Raising a lower bound for paired electrons, one operator at a time: 6 electrons in 7 orbitals of fulminic acid with its C–N–O angle at 120°

Fulminic acid (CHNO, SMILES C#[N+][O-]), with its C–N–O angle set to 120°. It lies in the xy plane. Bond lengths in Å: C–N 1.15; N–O 1.18. We keep 6 electrons in 7 localized RHF/6-31G* orbitals, and freeze the other 16. Filled in the mean field: 1 = p(C) − sp(N), 2 = πz(C–N), 3 = πz(N–O). Empty: 4 = π*(C–N), 5 = πz*(C–N–O), 6 = outer sp(N), 7 = outer πz(N–O). Outer orbitals lie beyond the valence shells.

We keep only the states in which every orbital is empty or holds a pair (seniority zero), so that each orbital is a pseudospin. Let b_p remove the pair from orbital p, and n_p = b_p†b_p. Operators on different orbitals commute, b_p b_p = 0 and b_p b_p† = 1 − n_p. Then H = Σ ε_p n_p + Σ_(p<q) [V_pq n_p n_q + K_pq (b_p†b_q + b_q†b_p)], where ε is the energy of a pair, V the repulsion of two pairs and K the exchange integral. It is defined by these rounded values, in millihartree, and any others are zero.
ε1 = −5218, ε2 = −4718, ε3 = −4423, ε4 = −3935, ε5 = −4210, ε6 = −2333, ε7 = −2273
V12 = 1843, V13 = 1498, V14 = 1677, V15 = 1994, V16 = 1981, V17 = 1590, V23 = 1278, V24 = 1902, V25 = 1696, V26 = 1491, V27 = 1394, V34 = 1217, V35 = 1582, V36 = 1331, V37 = 1751, V45 = 1757, V46 = 1410, V47 = 1315, V56 = 1701, V57 = 1588, V67 = 1401
K12 = 22, K13 = 6, K14 = 110, K15 = 32, K16 = 100, K17 = 8, K23 = 22, K24 = 18, K25 = 127, K26 = 7, K27 = 32, K34 = 3, K35 = 102, K36 = 3, K37 = 71, K45 = 16, K46 = 41, K47 = 4, K56 = 13, K57 = 60, K67 = 22

E₀ is the lowest energy of this H for 3 pairs. Leaving out states can only raise the energy, so a lower bound for this H is not one for the whole active space. ⟨H⟩ is linear in the moments, the expectation values of normal-ordered products. As H is real, we can take the state to be real, so that a product and its adjoint have the same moment. Minimizing ⟨H⟩ over all values of the moments that meet a chosen set of necessary conditions is a semidefinite program, and gives a lower bound (the moment or sum-of-squares hierarchy, or bootstrap).

The conditions that we impose are:
- Products of occupations have the moments of some probability distribution over determinants with 3 pairs. Any other moment has the box bounds ±0.5.
- The square O†O has ⟨O†O⟩ ≥ 0 for every real combination O of the operators in a chosen basis, so that their moment matrix ⟨A†B⟩ is positive semidefinite. The basis can hold products of b, b† and n on up to two orbitals. The matrix has a block for each change in the number of pairs: b (with nb), b† (with nb†), b†b (with 1, n and nn), bb and b†b†. A moment enters the program when it first appears in H or in a condition, so a larger basis can bring new unknowns. So we test a candidate on the known part of its matrix, leaving out the operators whose products with it are new moments.

This H is small enough to diagonalize, so we do that first. To make a trial state, we take the main kets of the exact lowest state, and optimize and round their amplitudes. This trial state, which we don't normalize, gives an upper bound. Its kets list the orbitals that hold a pair.
ψ = 500|1 2 3⟩ − 63|1 3 5⟩ − 50|2 3 4⟩ − 42|1 2 5⟩ − 20|2 3 6⟩ − 14|2 3 5⟩ − 14|1 2 7⟩ − 12|1 3 4⟩ + 8|3 4 5⟩ + 4|2 4 5⟩ − 4|1 3 7⟩ + 2|2 5 6⟩ + 2|3 5 6⟩ + 2|1 5 7⟩ + |2 4 7⟩
Its energy is U ≈ −9783.096, and its correlation energy, counted from its first ket, is 43. The orbitals hold 1.98, 1.97, 1.98, 0.02, 0.05, 0.00 and 0.00 electrons. By the gap we mean U minus the lower bound, and by a gain or loss a rise or fall of the lower bound. We also use E₀ to judge our progress and decide when to stop.

We start with these operators in the basis:
Block b†: b1†, b2†, b3†, b4†, b5†, b6†, b7†
The bound is then −9915.6.

At each step we look for single operators or small groups that would rule out the current minimizer, and shortlist them, mainly by cheap estimates that use ψ. We try each candidate by solving again, and keep the one that raises the bound most per operator. Those that we show or work through are picked afterwards: the winner, and a sample that favours large gains and violations. Choices are made before rounding, and ties or very near ties are broken arbitrarily. Gains, losses and computed bounds follow from the rounded gaps, so a very small gain or loss shows as zero. Moments, matrix entries, weights and other diagnostics are each rounded from unrounded values, so they can disagree in the last digits, or show as zero when small. Numbers are computed in floating point unless they are called proved. Proved bounds are rounded outwards, and the windows between them come from the printed numbers, as do percentages. By the minimizer we mean the optimal moments, taken near their analytic centre if they aren't unique.

The dual solution is a certificate: it writes ⟨H⟩ as the bound plus nonnegative terms, such as weighted squares. A term's slack is its value in ψ, so the slacks add up to the gap and show where the bound, or ψ, falls short. In a tight certificate, an operator's square can therefore have a large weight only if the operator nearly annihilates ψ. A certificate's split into squares isn't unique, so squares that we quote in different places can come from different splits. In tables, O combines the new operators, and perhaps some already in the basis, so that its square has a negative average at the minimizer.

Step 1. The gap is 132.5. We try 28 candidates, and show 9.
Terms with most slack, taking at most one from each block: 83(0.5 + ⟨b5†b7⟩) has 42; the square of b2† + 0.91 b1† + 0.58 b5† + 0.41 b6† + … with weight 74 has 31.
The off-diagonal moments that lower the minimizer's energy most, relative to ψ, are ⟨b5†b7⟩ = −0.5 (0.00 in ψ; coefficient 120 in ⟨H⟩, counting every term with this moment), ⟨b4†b6⟩ = −0.5 (0.00 in ψ; coefficient 82 in ⟨H⟩), ⟨b6†b7⟩ = −0.5 (0.00 in ψ; coefficient 44 in ⟨H⟩) and ⟨b4†b5⟩ = −0.5 (0.01 in ψ; coefficient 32 in ⟨H⟩).
add | O | ⟨O†O⟩ | in ψ | gain
n5, b5†b7 | n5 + b5†b7 | −1.0 | 0.03 | 43.7
b7†b5, n7 | b7†b5 + n7 | −1.0 | 0.03 | 43.7
b5, b7 | b5 + b7 | −1.0 | 0.03 | 43.7
n4b5† | n4b5† + 0.4 b4† | −0.21 | 0.17 | 2.9
n6b4† | n6b4† + 0.4 b6† | −0.24 | 0.16 | 25.8
n6b5† | n6b5† + 0.3 b6† | −0.10 | 0.092 | 3.4
n5b7†, n7b5† | n5b7† + n7b5† | −1.0 | 0.03 | 43.7
n7b5† | n7b5† + 0.4 b7† | −0.24 | 0.16 | 42.1
n6b7†, n7b6† | n6b7† + n7b6† | −1.0 | <0.01 | 17.6
We keep n7b5†.

Step 2. The gap is 90.4. We try 29 candidates, and show 10.
Terms with most slack: the square of b1† + 0.91 b2† + 0.56 b5† + 0.45 b4† + … with weight 68 has 30; 42(0.5 + ⟨b4†b6⟩) has 21; 37(0.5 + ⟨b6†b7⟩) has 18.
(a) The minimizer has ⟨b4†b6⟩ = −0.5 (0.00 in ψ; coefficient 82 in ⟨H⟩), ⟨n6⟩ = 0 and ⟨n4n6⟩ = 0. For O = n6b4† + 0.4 b6†,
⟨O†O⟩ = [⟨n6⟩ − ⟨n4n6⟩] + 0.16[1 − ⟨n6⟩] + 0.8⟨b4†b6⟩ = 0.00 + 0.16 − 0.40 = −0.24, against 0.16 in ψ.
Adding n6b4† would bring in 6 new moments, and constrain ⟨b4†b6⟩, whose box-bound term has slack 21. It gains 24.9.
(b) The minimizer has ⟨n4⟩ = 0.04. For O = n4 + b4†b6,
⟨O†O⟩ = ⟨n4⟩ + [⟨n6⟩ − ⟨n4n6⟩] + 2⟨b4†b6⟩ = 0.04 + 0.00 − 1.00 = −0.96, against 0.02 in ψ.
Adding n4 and b4†b6 would constrain ⟨b4†b6⟩, whose box-bound term has slack 21. They gain 25.5.
Gains from other candidates: n6 and b6†b7 → 18.6; b4, b5 and b6 → 41.9; b4 and b6 → 25.5; n5b2† → 5.8; n7b4† → 0.6; n5b7† → 1.6; n6b7† and n7b6† → 18.6; n7b6† → 16.9.
We keep n6b4†. The new certificate has n6b4† in the square of n6b4† + 0.022 b6†, with weight 1269, and its cross terms with n6b4† supply 55 of the coefficient 82 of ⟨b4†b6⟩ in ⟨H⟩.

Step 3. The gap is 65.5. We try 28 candidates, and show 12.
Terms with most slack: 37(0.5 + ⟨b6†b7⟩) has 19; the square of b2† + 0.84 b1† + 0.6 n7b5† + 0.5 b3† + … with weight 148 has 16.
(a) The minimizer has ⟨b6†b7⟩ = −0.5 (0.00 in ψ; coefficient 44 in ⟨H⟩), ⟨n6⟩ = 0.00 and ⟨n6n7⟩ = 0. For O = n6b7† + 0.4 b6†,
⟨O†O⟩ = [⟨n6⟩ − ⟨n6n7⟩] + 0.16[1 − ⟨n6⟩] + 0.8⟨b6†b7⟩ = 0.00 + 0.16 − 0.40 = −0.24, against 0.16 in ψ.
Adding n6b7† would bring in 4 new moments, and constrain ⟨b6†b7⟩, whose box-bound term has slack 19. It gains 19.5.
(b) The minimizer has ⟨b2†b6⟩ = 0.13 (0.00 in ψ; coefficient 14 in ⟨H⟩), ⟨n6⟩ = 0.000 and ⟨n2n6⟩ = 0.000. For O = n6b2† − 0.1 b6†,
⟨O†O⟩ = [⟨n6⟩ − ⟨n2n6⟩] + 0.01[1 − ⟨n6⟩] − 0.2⟨b2†b6⟩ = 0.0000 + 0.0100 − 0.0260 = −0.0160, against 0.010 in ψ.
Adding n6b2† would bring in 5 new moments. It gains 5.2.
(c) The minimizer has ⟨n7⟩ = 0.00. For O = n6 + b6†b7,
⟨O†O⟩ = ⟨n6⟩ + [⟨n7⟩ − ⟨n6n7⟩] + 2⟨b6†b7⟩ = 0.00 + 0.00 − 1.00 = −1.00, against less than 0.01 in ψ.
Adding n6 and b6†b7 would constrain ⟨b6†b7⟩, whose box-bound term has slack 19. They gain 20.4.
Gains from other candidates: b5, b6 and b7 → 30.7; b6 and b7 → 20.4; n5b2† → 5.5; n4b5† → 5.3; n4b7† → 1.3; n7b4† → 1.6; n5b6† and n6b5† → 8.4; n6b7† and n7b6† → 20.4; n7b6† → 19.0.
We keep n6b7†.

Step 4. The gap is 46.0. We try 28 candidates, and show 8.
(a) The minimizer has ⟨b5†b6⟩ = −0.5 (0.00 in ψ; coefficient 26 in ⟨H⟩), ⟨n6⟩ = 0.00 and ⟨n5n6⟩ = 0.00. For O = n6b5† + 0.4 b6†,
⟨O†O⟩ = [⟨n6⟩ − ⟨n5n6⟩] + 0.16[1 − ⟨n6⟩] + 0.8⟨b5†b6⟩ = 0.00 + 0.16 − 0.40 = −0.24, against 0.16 in ψ.
Adding n6b5† would bring in the new moments ⟨n6b1†b5⟩, ⟨n6b2†b5⟩ and ⟨n6b3†b5⟩. It gains 8.1.
(b) The minimizer has ⟨n5⟩ = 0.02. For O = n5b6† + n6b5†,
⟨O†O⟩ = [⟨n5⟩ − ⟨n5n6⟩] + [⟨n6⟩ − ⟨n5n6⟩] + 2⟨b5†b6⟩ = 0.02 + 0.00 − 1.00 = −0.98, against 0.03 in ψ.
Adding n5b6† and n6b5† would bring in 8 new moments. They gain 8.1, and separately they gain 6.1 and 8.1.
Gains from other candidates: b6†b4 and b6†b5 → 8.3; b5 and b6 → 8.0; n4b5† → 5.6; n5b4† → 6.6; n5b7† → 1.8; n7b6† → 0.9.
We keep n6b5†.

Step 5. The gap is 37.9. We try 29 candidates.
Terms with most slack: 18(0.5 + ⟨b4†b5⟩) has 9; the square of b2† + 0.92 b1† + 0.74 n7b5† + 0.55 b3† + … with weight 268 has 8.
Off the diagonal, the energy is lowered most by ⟨b2†b5⟩ = −0.20 (−0.12 in ψ; coefficient 254 in ⟨H⟩), ⟨b4†b5⟩ = −0.5 (0.01 in ψ; coefficient 32 in ⟨H⟩) and ⟨b1†b6⟩ = −0.10 (−0.04 in ψ; coefficient 200 in ⟨H⟩).
As a check, we then solve for each operator not yet in block b†, with these gains: n1b2† → 0.0; n2b1† → 0.0; n1b3† → 0.0; n3b1† → 0.0; n1b4† → 0.0; n4b1† → 1.5; n1b5† → 0.0; n5b1† → 0.0; n1b6† → 0.1; n6b1† → 1.6; n1b7† → 0.0; n7b1† → 1.1; n2b3† → 0.0; n3b2† → 0.0; n2b4† → 0.0; n4b2† → 0.0; n2b5† → 0.1; n5b2† → 5.8; n2b6† → 0.0; n6b2† → 0.0; n2b7† → 0.0; n7b2† → 0.0; n3b4† → 0.0; n4b3† → 0.3; n3b5† → 0.5; n5b3† → 0.3; n3b6† → 0.0; n6b3† → 0.0; n3b7† → 0.0; n7b3† → 0.1; n4b5† → 5.3; n5b4† → 6.4; n4b6† → 1.4; n4b7† → 1.5; n7b4† → 2.3; n5b6† → 0.0; n5b7† → 1.8; n7b6† → 0.9.
The best of these is also the best of our candidates. We keep n5b4†. The new certificate has n5b4† in the square of n5b4† − 0.51 n7b5† − 0.49 n6b5† + 0.18 b5† + …, with weight 49, and its cross terms with n5b4† supply 17 of the coefficient 32 of ⟨b4†b5⟩ in ⟨H⟩.

If a square averages to −v at the minimizer, forcing it up to zero should raise the bound by about kv²/2, where k is its stiffness. A new operator often gains more than that, since it allows other squares too. One extra solve gives the stiffness of every square: 1/k = gᵀ(∇²Φ)⁻¹g, where g is the gradient of that average with respect to the independent moments, and Φ = −μ Σ log det is the interior-point solver's barrier, summed over the blocks and scalar inequalities, at the central path's point with μ = gap/200. These estimates can be a poor guide, so we leave them out at steps where box bounds account for much of the gap, and out of a step's table, or its set of worked examples, if that has an estimate far above the gap.

Step 6. The gap is 31.5. We try 30 candidates, and show 12.
(a) The minimizer has ⟨b6†b7⟩ = −0.035 (0.00 in ψ; coefficient 44 in ⟨H⟩), ⟨n6⟩ = 0.001, ⟨n7⟩ = 0.001 and ⟨n6n7⟩ = 0. For O = n6b7† + n7b6†,
⟨O†O⟩ = [⟨n6⟩ − ⟨n6n7⟩] + [⟨n7⟩ − ⟨n6n7⟩] + 2⟨b6†b7⟩ = 0.001 + 0.001 − 0.070 = −0.068, against 0.0024 in ψ.
Adding n7b6† would bring in 5 new moments, and give the enlarged matrix the lowest eigenvalue −0.036, whose eigenvector's square has stiffness 2400, which suggests a gain of 1.6. It gains 1.0.
(b) The minimizer has ⟨b4†b5⟩ = −0.17 (0.01 in ψ; coefficient 32 in ⟨H⟩), ⟨n4⟩ = 0.05 and ⟨n5⟩ = 0.03. For O = b4 + b5,
⟨O†O⟩ = ⟨n4⟩ + ⟨n5⟩ + 2⟨b4†b5⟩ = 0.05 + 0.03 − 0.34 = −0.26, against 0.045 in ψ.
Adding b4 and b5 would give eigenvalue −0.13 and stiffness 790, so we expect 6.7. They gain 2.0.
(c) The minimizer has ⟨b2†b5⟩ = −0.21 (−0.12 in ψ; coefficient 254 in ⟨H⟩), ⟨n2n5⟩ = 0.031 (0.008 in ψ) and ⟨n5⟩ = 0.031. For O = n5b2† + 0.2 b5†,
⟨O†O⟩ = [⟨n5⟩ − ⟨n2n5⟩] + 0.04[1 − ⟨n5⟩] + 0.4⟨b2†b5⟩ = 0.000 + 0.039 − 0.084 = −0.045, against 0.0053 in ψ.
Adding n5b2† would bring in 6 new moments, and give eigenvalue −0.065 and stiffness 3200, so we expect 6.8. It gains 7.5.
Gains from other candidates: b5†b2, b5†b4 and n5 → 3.4; b7†b4 and b7†b5 → 2.1; n6b1† → 2.2; n4b3† → 0.8; n4b6† → 1.3; n4b7† → 0.9; n4b7† and n7b4† → 1.8; n7b4† → 1.8; n5b6† → 0.1.
We keep n5b2†. To see why n5b2† and b5† go together, note that n5b2†|1 3 5⟩ = b5†|1 2 3⟩. These kets have amplitudes −63 and 500 in ψ, so they cancel in n5b2† + 0.13 b5†. Its square averages to 0.00004 in ψ, against 0.016 for n5b2† alone. The new certificate has n5b2† in the square of n5b2† − 0.73 n7b5† − 0.28 b2† + 0.1 b5† + …, with weight 720, and its cross terms with n5b2† supply 150 of the coefficient 254 of ⟨b2†b5⟩ in ⟨H⟩.

Step 7. The gap is 23.96. We try 27 candidates, and show 8.
Terms with most slack: the square of b1† + 0.55 n6b4† + 0.39 n7b5† + 0.36 b3† + … with weight 500 has 8; 172⟨n2n3n4⟩ has 1.7.
(a) The minimizer has ⟨b1†b6⟩ = −0.106 (−0.04 in ψ; coefficient 200 in ⟨H⟩), ⟨n6⟩ = 0.001 and ⟨n1n6⟩ = 0. For O = n6b1† + 0.1 b6†,
⟨O†O⟩ = [⟨n6⟩ − ⟨n1n6⟩] + 0.01[1 − ⟨n6⟩] + 0.2⟨b1†b6⟩ = 0.0010 + 0.0100 − 0.0212 = −0.0102, against 0.0037 in ψ.
Adding n6b1† would bring in 5 new moments, and give eigenvalue −0.016 and stiffness 15000, so we expect 1.9. It gains 2.70.
(b) The minimizer has ⟨b4†b7⟩ = −0.5 (0.00 in ψ; coefficient 8 in ⟨H⟩), ⟨n4⟩ = 0.02, ⟨n7⟩ = 0.00, ⟨n4n6⟩ = 0, ⟨n6n7⟩ = 0 and ⟨n6b4†b7⟩ = 0.00. For O = b6†b4 + b6†b7,
⟨O†O⟩ = [⟨n4⟩ − ⟨n4n6⟩] + [⟨n7⟩ − ⟨n6n7⟩] + 2[⟨b4†b7⟩ − ⟨n6b4†b7⟩] = 0.02 + 0.00 − 1.00 = −0.98, against 0.01 in ψ.
Adding b6†b4 and b6†b7 would give eigenvalue −0.49 and stiffness 54, so we expect 6.5. They gain 1.73.
Gains from other candidates: b7†b4 and n7 → 1.73; b4 and b7 → 1.73; n5b1† → 1.70; n4b5† → 2.02; n4b7† and n7b4† → 1.94; n5b7† → 0.77.
We keep n6b1†. Note that n6b1†|2 3 6⟩ = b6†|1 2 3⟩. These kets have amplitudes −20 and 500 in ψ, so they cancel in n6b1† + 0.04 b6†. Its square averages to 0.000021 in ψ, against 0.0016 for n6b1† alone. The new certificate has n6b1† in the square of n6b1† − 0.37 b1† + 0.09 n6b4† + 0.04 b6† + …, with weight 2364, and its cross terms with n6b1† supply all of the coefficient 200 of ⟨b1†b6⟩ in ⟨H⟩.

Step 8. The gap is 21.26. We try 28 candidates, and show 10.
(a) The minimizer has ⟨b2†b3⟩ = 0.015 (0.011 in ψ; coefficient 44 in ⟨H⟩), ⟨n2n3⟩ = 0.980 (0.976 in ψ) and ⟨n2⟩ = 0.981. For O = n2b3† − 0.6 b2†,
⟨O†O⟩ = [⟨n2⟩ − ⟨n2n3⟩] + 0.36[1 − ⟨n2⟩] − 1.2⟨b2†b3⟩ = 0.0010 + 0.0068 − 0.0180 = −0.0102, against 0.0008 in ψ.
Adding n2b3† would bring in 11 new moments, and give eigenvalue −0.012 and stiffness 23000, so we expect 1.7. It gains 0.97.
(b) The minimizer has ⟨b4†b6⟩ = −0.061 (0.00 in ψ; coefficient 82 in ⟨H⟩), ⟨n4⟩ = 0.02, ⟨n6⟩ = 0.00 and ⟨n4n6⟩ = 0. For O = n6b4† + 0.9 n4b6†,
⟨O†O⟩ = [⟨n6⟩ − ⟨n4n6⟩] + 0.81[⟨n4⟩ − ⟨n4n6⟩] + 1.8⟨b4†b6⟩ = 0.000 + 0.016 − 0.110 = −0.094, against 0.017 in ψ.
Adding n4b6† would bring in 7 new moments, and give eigenvalue −0.053 and stiffness 3900, so we expect 5.5. It gains 3.28.
(c) The minimizer has ⟨b4†b7⟩ = −0.5 (0.00 in ψ; coefficient 8 in ⟨H⟩), ⟨n7⟩ = 0.00, ⟨n6n7⟩ = 0 and ⟨n6b4†b7⟩ = 0.00. For O = b6†b4 + b6†b7,
⟨O†O⟩ = [⟨n4⟩ − ⟨n4n6⟩] + [⟨n7⟩ − ⟨n6n7⟩] + 2[⟨b4†b7⟩ − ⟨n6b4†b7⟩] = 0.02 + 0.00 − 1.00 = −0.98, against 0.01 in ψ.
Adding b6†b4 and b6†b7 would give eigenvalue −0.49 and stiffness 61, so we expect 7.3. They gain 1.73.
Gains from other candidates: b4 and b7 → 1.72; n4b1† → 2.28; n7b1† → 2.18; n7b3† → 0.87; n4b5† → 1.35; n4b7† and n7b4† → 2.42; n5b7† → 0.73.
We keep n4b6†.

Step 9. The gap is 17.98. We try 27 candidates, and show 10.
(a) The minimizer has ⟨b3†b7⟩ = −0.070 (−0.03 in ψ; coefficient 142 in ⟨H⟩), ⟨n7⟩ = 0.0009 and ⟨n3n7⟩ = 0. For O = n7b3† + 0.07 b7†,
⟨O†O⟩ = [⟨n7⟩ − ⟨n3n7⟩] + 0.0049[1 − ⟨n7⟩] + 0.14⟨b3†b7⟩ = 0.0009 + 0.0049 − 0.0098 = −0.0040, against 0.0018 in ψ.
Adding n7b3† would bring in 10 new moments, and give eigenvalue −0.0064 and stiffness 34000, so we expect 0.70. It gains 0.88.
(b) The minimizer has ⟨n1n5⟩ = 0.0143 (0.022 in ψ), ⟨n5⟩ = 0.0288 (0.023 in ψ), ⟨b1†b4⟩ = −0.115 (−0.099 in ψ; coefficient 220 in ⟨H⟩), ⟨n1⟩ = 0.983, ⟨n4⟩ = 0.02 and ⟨n5b1†b4⟩ = 0.002. For O = b1† − 0.7 n5b1† + 0.1 b4†,
⟨O†O⟩ = [1 − ⟨n1⟩] + 0.49[⟨n5⟩ − ⟨n1n5⟩] + 0.01[1 − ⟨n4⟩] − 1.4[⟨n5⟩ − ⟨n1n5⟩] + 0.2⟨b1†b4⟩ − 0.14⟨n5b1†b4⟩ = 0.0170 + 0.0071 + 0.0098 − 0.0203 − 0.0230 − 0.0003 = −0.0097, against 0.0017 in ψ.
Adding n5b1† would bring in 5 new moments, and give eigenvalue −0.0072 and stiffness 92000, so we expect 2.4. It gains 2.30.
(c) The minimizer has ⟨b4†b7⟩ = −0.5 (0.00 in ψ; coefficient 8 in ⟨H⟩) and ⟨n4n7⟩ = 0. For O = n4b7† + n7b4†,
⟨O†O⟩ = [⟨n4⟩ − ⟨n4n7⟩] + [⟨n7⟩ − ⟨n4n7⟩] + 2⟨b4†b7⟩ = 0.02 + 0.00 − 1.00 = −0.98, against 0.01 in ψ.
Adding n4b7† and n7b4† would bring in 13 new moments, and give eigenvalue −0.69 and stiffness 26, so we expect 6.2. They gain 1.75, and separately they gain 1.21 and 1.73.
Gains from other candidates: b6†b4 and b6†b7 → 1.72; b4 and b7 → 1.71; n7b1† → 1.92; n3b2† → 0.85; n4b5† → 1.31; n7b4† → 1.73; n7b6† → 1.31.
We keep n5b1†.

Step 10. The gap is 15.68. We try 29 candidates, and show 8.
(a) The minimizer has ⟨b4†b7⟩ = −0.5 (0.00 in ψ; coefficient 8 in ⟨H⟩), ⟨n4⟩ = 0.02 and ⟨n7⟩ = 0.00. For O = b4 + b7,
⟨O†O⟩ = ⟨n4⟩ + ⟨n7⟩ + 2⟨b4†b7⟩ = 0.02 + 0.00 − 1.00 = −0.98, against 0.01 in ψ.
Adding b4 and b7 would give eigenvalue −0.49 and stiffness 100, so we expect 12. They gain 1.84.
(b) The minimizer has ⟨n4n6⟩ = 0, ⟨n6n7⟩ = 0 and ⟨n6b4†b7⟩ = 0.00. For O = b6†b4 + b6†b7,
⟨O†O⟩ = [⟨n4⟩ − ⟨n4n6⟩] + [⟨n7⟩ − ⟨n6n7⟩] + 2[⟨b4†b7⟩ − ⟨n6b4†b7⟩] = 0.02 + 0.00 − 1.00 = −0.98, against 0.01 in ψ.
Adding b6†b4 and b6†b7 would give eigenvalue −0.49 and stiffness 100, so we expect 12. They gain 1.84.
(c) The minimizer has ⟨n4n7⟩ = 0. For O = n7b4† + 0.4 b7†,
⟨O†O⟩ = [⟨n7⟩ − ⟨n4n7⟩] + 0.16[1 − ⟨n7⟩] + 0.8⟨b4†b7⟩ = 0.00 + 0.16 − 0.40 = −0.24, against 0.16 in ψ.
Adding n7b4† would bring in 7 new moments, and give eigenvalue −0.24 and stiffness 120, so we expect 3.5. It gains 1.86.
Gains from other candidates: b7†b4 and n7 → 1.84; n4b7† → 1.25; n4b7† and n7b4† → 1.88; n5b6† → 0.22; n7b6† → 1.75.
We keep n7b4†.

Step 11. The gap is 13.82. We try 30 candidates, and show 13.
Terms with most slack: the square of n7b5† + 0.89 b3† + 0.6 b2† + 0.19 b5† + … with weight 470 has 5.9.
(a) The minimizer has ⟨b6†b7⟩ = −0.049 (0.00 in ψ; coefficient 44 in ⟨H⟩), ⟨n6⟩ = 0.00, ⟨n7⟩ = 0.00 and ⟨n6n7⟩ = 0. For O = n6b7† + n7b6†,
⟨O†O⟩ = [⟨n6⟩ − ⟨n6n7⟩] + [⟨n7⟩ − ⟨n6n7⟩] + 2⟨b6†b7⟩ = 0.000 + 0.000 − 0.098 = −0.098, against 0.0024 in ψ.
Adding n7b6† would bring in 6 new moments, and give eigenvalue −0.050 and stiffness 2900, so we expect 3.6. It gains 1.72.
(b) The minimizer has ⟨n5b2†b3⟩ = 0.016 (0.010 in ψ; coefficient 0 in ⟨H⟩), ⟨n2⟩ = 0.979 (0.984 in ψ), ⟨n5⟩ = 0.021, ⟨n2n3⟩ = 0.978 and ⟨n2n5⟩ = 0.001. For O = n2b3† − 0.6 n5b2†,
⟨O†O⟩ = [⟨n2⟩ − ⟨n2n3⟩] + 0.36[⟨n5⟩ − ⟨n2n5⟩] − 1.2⟨n5b2†b3⟩ = 0.0010 + 0.0072 − 0.0192 = −0.0110, against 0.0008 in ψ.
Adding n2b3† would bring in 14 new moments, and give eigenvalue −0.013 and stiffness 27000, so we expect 2.3. It gains 1.40.
(c) The minimizer has ⟨b5†b7⟩ = −0.034 (0.00 in ψ; coefficient 120 in ⟨H⟩), ⟨n5n7⟩ = 0, ⟨b5†b6⟩ = −0.02 and ⟨n7b5†b6⟩ = 0.00. For O = n7 + 0.9 b7†b6 + 0.6 b7†b5,
⟨O†O⟩ = ⟨n7⟩ + 0.81[⟨n6⟩ − ⟨n6n7⟩] + 0.36[⟨n5⟩ − ⟨n5n7⟩] + 1.8⟨b6†b7⟩ + 1.2⟨b5†b7⟩ + 1.08[⟨b5†b6⟩ − ⟨n7b5†b6⟩] = 0.000 + 0.000 + 0.008 − 0.088 − 0.041 − 0.022 = −0.143, against 0.016 in ψ.
Adding b7†b5, b7†b6 and n7 would give eigenvalue −0.063 and stiffness 3400, so we expect 6.7. They gain 3.10.
Gains from other candidates: n6 and b6†b7 → 1.71; b7†b6 and n7 → 1.71; b5, b6 and b7 → 3.16; b6 and b7 → 1.71; n4b2† → 0.18; n4b5† → 0.97; n4b7† → 0.02; n5b6† → 0.20; n5b7† → 1.07; b2b5 and b3b5 → 1.72.
We keep n7b6†. The new certificate has n7b6† in the square of n7b6† + 0.75 n6b7† − 0.3 b1† + 0.3 n6b1† + …, with weight 28, and its cross terms with n7b6† supply 42 of the coefficient 44 of ⟨b6†b7⟩ in ⟨H⟩.

Step 12. The gap is 12.10. We try 28 candidates, and show 12.
(a) The minimizer has ⟨n5b2†b3⟩ = 0.016 (0.010 in ψ; coefficient 0 in ⟨H⟩), ⟨n3n5⟩ = 0.007 (0.016 in ψ), ⟨n2⟩ = 0.979 (0.984 in ψ) and ⟨n2n3⟩ = 0.978. For O = b3†b2 − 0.8 n3n5,
⟨O†O⟩ = [⟨n2⟩ − ⟨n2n3⟩] + 0.64⟨n3n5⟩ − 1.6⟨n5b2†b3⟩ = 0.001 + 0.004 − 0.026 = −0.021, against 0.0015 in ψ.
Adding b3†b2 and n3n5 would give eigenvalue −0.012 and stiffness 32000, so we expect 2.3. They gain 1.54.
(b) The minimizer has ⟨b5†b7⟩ = −0.035 (0.00 in ψ; coefficient 120 in ⟨H⟩), ⟨n5⟩ = 0.021, ⟨n7⟩ = 0.001 and ⟨n5n7⟩ = 0. For O = n7b5† + 0.8 n5b7†,
⟨O†O⟩ = [⟨n7⟩ − ⟨n5n7⟩] + 0.64[⟨n5⟩ − ⟨n5n7⟩] + 1.6⟨b5†b7⟩ = 0.001 + 0.013 − 0.056 = −0.042, against 0.021 in ψ.
Adding n5b7† would bring in the new moments ⟨n5b3†b7⟩, ⟨n5b6†b7⟩ and ⟨n4n5b6†b7⟩, and give eigenvalue −0.051 and stiffness 920, so we expect 1.2. It gains 1.09.
(c) The minimizer has ⟨n2n5⟩ = 0.001. For O = n2b3† − 0.6 n5b2†,
⟨O†O⟩ = [⟨n2⟩ − ⟨n2n3⟩] + 0.36[⟨n5⟩ − ⟨n2n5⟩] − 1.2⟨n5b2†b3⟩ = 0.0010 + 0.0072 − 0.0192 = −0.0110, against 0.0008 in ψ.
Adding n2b3† would bring in 15 new moments, and give eigenvalue −0.013 and stiffness 28000, so we expect 2.4. It gains 1.34.
Gains from other candidates: b2†b3 and n2n5 → 1.63; b5†b4 and n5 → 0.76; n5b2 and n5b3 → 1.69; n2b3† and n3b2† → 1.54; n3b2† → 0.98; n2b4† → 0.54; n7b3† → 0.66; n4b5† → 1.00; b2b5 and b3b5 → 1.69.
We keep n2b3†. The new certificate has n2b3† in the square of n2b3† − 0.65 n5b2† − 0.08 b2†, with weight 180.

Step 13. The gap is 10.76. We try 30 candidates, and show 8.
(a) The minimizer has ⟨b4†b5⟩ = −0.14 (0.01 in ψ; coefficient 32 in ⟨H⟩), ⟨n4⟩ = 0.01, ⟨n5⟩ = 0.03 and ⟨n4n5⟩ = 0.00. For O = n4b5† + n5b4†,
⟨O†O⟩ = [⟨n4⟩ − ⟨n4n5⟩] + [⟨n5⟩ − ⟨n4n5⟩] + 2⟨b4†b5⟩ = 0.01 + 0.03 − 0.28 = −0.24, against 0.044 in ψ.
Adding n4b5† would bring in 7 new moments, and give eigenvalue −0.14 and stiffness 690, so we expect 6.8. It gains 2.16.
(b) For O = b5†b4 + n5,
⟨O†O⟩ = [⟨n4⟩ − ⟨n4n5⟩] + ⟨n5⟩ + 2⟨b4†b5⟩ = 0.01 + 0.03 − 0.28 = −0.24, against 0.045 in ψ.
Adding b5†b4 and n5 would give eigenvalue −0.12 and stiffness 1000, so we expect 7.2. They gain 2.08.
(c) The minimizer has ⟨b5†b7⟩ = −0.039 (0.00 in ψ; coefficient 120 in ⟨H⟩), ⟨n7⟩ = 0.002 and ⟨n5n7⟩ = 0. For O = n7b5† + 0.7 n5b7†,
⟨O†O⟩ = [⟨n7⟩ − ⟨n5n7⟩] + 0.49[⟨n5⟩ − ⟨n5n7⟩] + 1.4⟨b5†b7⟩ = 0.002 + 0.015 − 0.055 = −0.038, against 0.017 in ψ.
Adding n5b7† would bring in 4 new moments, and give eigenvalue −0.047 and stiffness 550, so we expect 0.61. It gains 1.44.
Gains from other candidates: b6†b4 and b6†b5 → 2.02; b4 and b5 → 2.01; b4, b5 and b7 → 3.77; n2b4† → 0.89; n4b2† → 1.01.
We keep n4b5†.

Step 14. The gap is 8.60. We try 29 candidates, and show 11.
(a) The minimizer has ⟨b5†b7⟩ = −0.04 (0.00 in ψ; coefficient 120 in ⟨H⟩). For A = b6†b7, B = b6†b5 and C = b6†b3,
⟨A†A⟩ = ⟨n7⟩ − ⟨n6n7⟩ = 0.002
⟨A†B⟩ = ⟨b5†b7⟩ − ⟨n6b5†b7⟩ = −0.042, ⟨B†B⟩ = ⟨n5⟩ − ⟨n5n6⟩ = 0.02
⟨A†C⟩ = ⟨b3†b7⟩ − ⟨n6b3†b7⟩ = −0.08, ⟨B†C⟩ = ⟨b3†b5⟩ − ⟨n6b3†b5⟩ = −0.08, ⟨C†C⟩ = ⟨n3⟩ − ⟨n3n6⟩ = 0.99
So O = A + 0.8B + 0.1C has ⟨O†O⟩ = −0.071, against 0.012 in ψ.
Adding b6†b3, b6†b5 and b6†b7 would give eigenvalue −0.043 and stiffness 2700, so we expect 2.5. They gain 4.40.
(b) The minimizer has ⟨n7b3†b5⟩ = 0.0032 (0.0000 in ψ; coefficient 0 in ⟨H⟩), ⟨n3n7⟩ = 0 and ⟨n5n7⟩ = 0. For O = b3b7 − b5b7,
⟨O†O⟩ = ⟨n3n7⟩ + ⟨n5n7⟩ − 2⟨n7b3†b5⟩ = 0.0000 + 0.0000 − 0.0064 = −0.0064, against 0.00014 in ψ.
Adding b3b7 and b5b7 would give eigenvalue −0.0032 and stiffness 300000, so we expect 1.5. They gain 1.76.
(c) The minimizer has ⟨b5†b7⟩ = −0.042 (0.00 in ψ; coefficient 120 in ⟨H⟩), ⟨n5b4†b7⟩ = −0.039 (0.00 in ψ; coefficient 0 in ⟨H⟩), ⟨n5⟩ = 0.02, ⟨n7⟩ = 0.002, ⟨n4n7⟩ = 0 and ⟨n7b4†b5⟩ = 0.002. For O = n5b7† + 0.9 n7b5† + 0.8 n7b4†,
⟨O†O⟩ = [⟨n5⟩ − ⟨n5n7⟩] + 0.81[⟨n7⟩ − ⟨n5n7⟩] + 0.64[⟨n7⟩ − ⟨n4n7⟩] + 1.8⟨b5†b7⟩ + 1.6⟨n5b4†b7⟩ + 1.44⟨n7b4†b5⟩ = 0.020 + 0.002 + 0.001 − 0.076 − 0.062 + 0.003 = −0.112, against 0.030 in ψ.
Adding n5b7† would bring in 4 new moments, and give eigenvalue −0.061 and stiffness 160, so we expect 0.30. It gains 1.69.
Gains from other candidates: b7†b3, b7†b5 and n7 → 4.46; b3, b5 and b7 → 4.47; n2b7† → 0.79; n2b7† and n7b3† → 0.94; n5b3† → 0.43; n6b3† → 0.20; n7b3† → 0.93; n5b6† → 0.51.
We keep n5b7†. The new certificate has n5b7† in the square of n7b5† − 0.2 n5b1† + 0.19 n6b5† + 0.06 n5b7† + …, with weight 806, and its cross terms with n5b7† supply 101 of the coefficient 120 of ⟨b5†b7⟩ in ⟨H⟩.

Step 15. The gap is 6.91. We try 26 candidates, and show 8.
Terms with most slack: the square of b3† + 0.58 b2† − 0.25 n6b1† + 0.2 b1† + … with weight 684 has 3.1.
Off the diagonal, the energy is lowered most by ⟨b3†b7⟩ = −0.07 (−0.03 in ψ; coefficient 142 in ⟨H⟩), ⟨b2†b7⟩ = −0.038 (−0.008 in ψ; coefficient 64 in ⟨H⟩) and ⟨b1†b6⟩ = −0.047 (−0.039 in ψ; coefficient 200 in ⟨H⟩).
add | lowest eigenvector of the enlarged matrix | eigenvalue −v | eigenvector's square in ψ | k | kv²/2 | gain
1, b3†b7 | b3†b7 + 0.07 | −0.0052 | 0.0020 | 74000 | 1.0 | 2.02
b2, b3, b7 | b7 + 0.07 b3 + 0.04 b2 | −0.0066 | 0.0029 | 73000 | 1.6 | 2.88
b3, b7 | b7 + 0.07 b3 | −0.0053 | 0.0021 | 71000 | 1.0 | 2.03
n3b2† | 0.8 n2b3† − 0.6 n3b2† + 0.2 b3† − 0.1 b2† + … | −0.0018 | 0.0011 | 130000 | 0.21 | 0.27
n4b2† | 0.6 b2† − 0.6 n4b2† + 0.6 n5b2† + 0.1 b5† + … | −0.0050 | 0.00015 | 40000 | 0.50 | 0.69
n2b7† | 0.7 b3† + 0.5 b7† − 0.5 n2b7† − 0.1 n5b7† + … | −0.026 | 0.0026 | 1100 | 0.37 | 0.50
n7b3† | 0.8 n7b3† + 0.5 b3† + 0.2 n2b3† + 0.1 b7† + … | −0.0087 | 0.0037 | 30000 | 1.1 | 2.11
n5b6† | 0.6 n5b6† + 0.4 b1† + 0.4 n5b1† + 0.4 n6b1† + … | −0.044 | 0.011 | 430 | 0.42 | 0.47
We keep n7b3†. Note that n7b3†|1 2 7⟩ = b7†|1 2 3⟩. These kets have amplitudes −14 and 500 in ψ, so they cancel in n7b3† + 0.028 b7†. Its square averages to 0.0000087 in ψ, against 0.00078 for n7b3† alone. The new certificate has n7b3† in the square of n7b3† − 0.29 b3† + 0.1 n7b5† + 0.024 b7† + …, with weight 2891, and its cross terms with n7b3† supply all of the coefficient 142 of ⟨b3†b7⟩ in ⟨H⟩.

Step 16. The gap is 4.80. We try 31 candidates.
Terms with most slack: the square of b2† + 0.66 n7b3† − 0.43 n6b1† + 0.38 b1† + … with weight 445 has 1.6.
Off the diagonal, the energy is lowered most by ⟨b2†b7⟩ = −0.05 (−0.01 in ψ; coefficient 64 in ⟨H⟩), ⟨b1†b6⟩ = −0.047 (−0.039 in ψ; coefficient 200 in ⟨H⟩), ⟨b5†b7⟩ = −0.005 (0.003 in ψ; coefficient 120 in ⟨H⟩) and ⟨b3†b7⟩ = −0.034 (−0.028 in ψ; coefficient 142 in ⟨H⟩).
As a check, we then solve for each operator not yet in block b†, with these gains: n1b2† → 0.00; n2b1† → 0.07; n1b3† → 0.00; n3b1† → 0.00; n1b4† → 0.03; n4b1† → 0.19; n1b5† → 0.14; n1b6† → 0.02; n1b7† → 0.00; n7b1† → 0.01; n3b2† → 0.00; n2b4† → 0.05; n4b2† → 0.20; n2b5† → 0.03; n2b6† → 0.00; n6b2† → 0.01; n2b7† → 0.00; n7b2† → 0.77; n3b4† → 0.05; n4b3† → 0.08; n3b5† → 0.03; n5b3† → 0.00; n3b6† → 0.00; n6b3† → 0.19; n3b7† → 0.01; n4b7† → 0.13; n5b6† → 0.46.
The best of these is also the best of our candidates. We keep n7b2†. The new certificate has n7b2† in the square of n7b2† − 0.61 n2b3† + 0.38 n7b3† + 0.13 n7b5† + …, with weight 662.

Steps 17 to 19, showing only what we keep:
step | gap | add | O | ⟨O†O⟩ | in ψ | gain
17 | 4.03 | n5b6† | n5b6† + 0.9 n5b1† + 0.9 n6b1† | −0.074 | 0.022 | 0.46
18 | 3.57 | n3b2† | n2b3† − 0.8 n7b2† − 0.7 n3b2† | −0.00079 | 0.00056 | 0.45
19 | 3.12 | n4b2† | b2† − n4b2† + n5b2† + 0.25 b5† | −0.0041 | 0.00019 | 0.24

With 19 operators added, the bound is −9785.972 and the gap is 2.876. We stop here to keep the program small.

Gains from completing one block: b†b → 2.820; b → 2.820; b† → 0.758; bb → 0.673; b†b† → 0.072.
Putting every allowed operator into the basis would leave a gap of 0.056.

The sum-of-squares certificate for the conditions that we chose, rounded to rational numbers and verified in exact arithmetic, proves E₀ ≥ −9785.973. These are some of its main squares:
weight | operator | slack
3098 | n7b2† − 0.71 b2† + 0.35 n3b2† + 0.18 n7b3† + … | 0.18
2884 | n6b1† − 0.29 b1† + 0.12 n6b4† + 0.03 b6† + … | 0.29
1043 | n7b3† + 0.32 b2† − 0.13 n3b2† − 0.09 n7b6† + … | 0.12
848 | b3† + 0.21 n5b2† − 0.13 n7b5† + 0.12 b5† + … | 0.11
824 | b2† − 0.69 n5b2† − 0.64 n4b2† − 0.27 n3b2† + … | 0.06
792 | b1† − 0.19 n6b4† − 0.17 n5b1† + 0.11 b4† + … | 0.13
Note that b3†|1 2 5⟩ = b5†|1 2 3⟩. These kets have amplitudes −42 and 500 in ψ, so they cancel in b3† + 0.084 b5†. Its square averages to 0.00078 in ψ, against 0.0077 for b3† alone.

With the trial state, we have proved −9785.973 ≤ E₀ ≤ −9783.095, a window of 2.878, or 6.7% of ψ's correlation energy. Our earlier diagonalization gave E₀ ≈ −9783.152, so the lower bound is off by 2.821 and the upper by 0.057.